An entropy bound for a polygonal well

(a) A particle in the plane has H = −∇² + N (ħ²/2m = 1), where N = max[|−3x|, |−2x − y|, |−2y|, |2x − y|]. Enclose its lowest energy E₀.
(b) As in (a), with N = max[|−2y|, |3x − y|, |3x|, |2x + y|].
(c) As in (a), with N = max[|−2y|, |4x − y|, |2x + y|].

Bounds are rounded outwards (lower ones down, upper ones up). Percentage gaps come from the rounded numbers as printed.

(a) Cut the polygon N ≤ 1 into triangles from the origin, which come in opposite pairs. Half of the polygon's sides are
  −3x = 1 from (−1/3, 1/3) to (−1/3, −1/3): area 1/9, |∇N|² = 9
  −2x − y = 1 from (−1/3, −1/3) to (−1/4, −1/2): area 1/24, |∇N|² = 5
  −2y = 1 from (−1/4, −1/2) to (1/4, −1/2): area 1/8, |∇N|² = 4
  2x − y = 1 from (1/4, −1/2) to (1/3, −1/3): area 1/24, |∇N|² = 5
So its area is A = 2(1/9 + 1/24 + 1/8 + 1/24) = 23/36, and |∇N|² has the mean μ = 2(1 + 5/24 + 1/2 + 5/24)/(23/36) = 6.

The logarithmic Sobolev inequality and Gibbs's principle give βE₀ ≥ 2 + ln(πβ/Z) for every β > 0, where Z = ∫exp(−βN) = 2A/β². The best β makes the right side 3. The logarithmic Sobolev bound is E₀ ≥ 3(π/(2eA))^(1/3) = 3(18π/(23e))^(1/3) > 2.901.

The state exp(−aN²/2) has the energy μa + √(π/(4a)). The best width of the trial state gives E₀ ≤ 3(πμ/16)^(1/3) = 3(3π/8)^(1/3) < 3.169.

So 2.901 ≤ E₀ ≤ 3.169, a gap of 8.5% of the upper bound. A grid gives about 3.01 (uncertified).

(b) Half of the polygon's sides are
  −2y = 1 from (−1/4, −1/2) to (1/6, −1/2): area 5/48, |∇N|² = 4
  3x − y = 1 from (1/6, −1/2) to (1/3, 0): area 1/12, |∇N|² = 10
  3x = 1 from (1/3, 0) to (1/3, 1/3): area 1/18, |∇N|² = 9
  2x + y = 1 from (1/3, 1/3) to (1/4, 1/2): area 1/24, |∇N|² = 5
So its area is A = 2(5/48 + 1/12 + 1/18 + 1/24) = 41/72, and |∇N|² has the mean μ = 2(5/12 + 5/6 + 1/2 + 5/24)/(41/72) = 282/41.

The logarithmic Sobolev bound is E₀ ≥ 3(π/(2eA))^(1/3) = 3(36π/(41e))^(1/3) > 3.01.

The best width of the trial state gives E₀ ≤ 3(πμ/16)^(1/3) = 3(141π/328)^(1/3) < 3.32.

So 3.01 ≤ E₀ ≤ 3.32, a gap of 9.3% of the upper bound. A grid gives about 3.14 (uncertified).

(c) Half of the polygon's sides are
  −2y = 1 from (−1/4, −1/2) to (1/8, −1/2): area 3/32, |∇N|² = 4
  4x − y = 1 from (1/8, −1/2) to (1/3, 1/3): area 5/48, |∇N|² = 17
  2x + y = 1 from (1/3, 1/3) to (1/4, 1/2): area 1/24, |∇N|² = 5
So its area is A = 2(3/32 + 5/48 + 1/24) = 23/48, and |∇N|² has the mean μ = 2(3/8 + 85/48 + 5/24)/(23/48) = 226/23.

The logarithmic Sobolev bound is E₀ ≥ 3(π/(2eA))^(1/3) = 3(24π/(23e))^(1/3) > 3.19.

The best width of the trial state gives E₀ ≤ 3(πμ/16)^(1/3) = 3(113π/184)^(1/3) < 3.74.

So 3.19 ≤ E₀ ≤ 3.74, a gap of 15% of the upper bound. A grid gives about 3.42 (uncertified).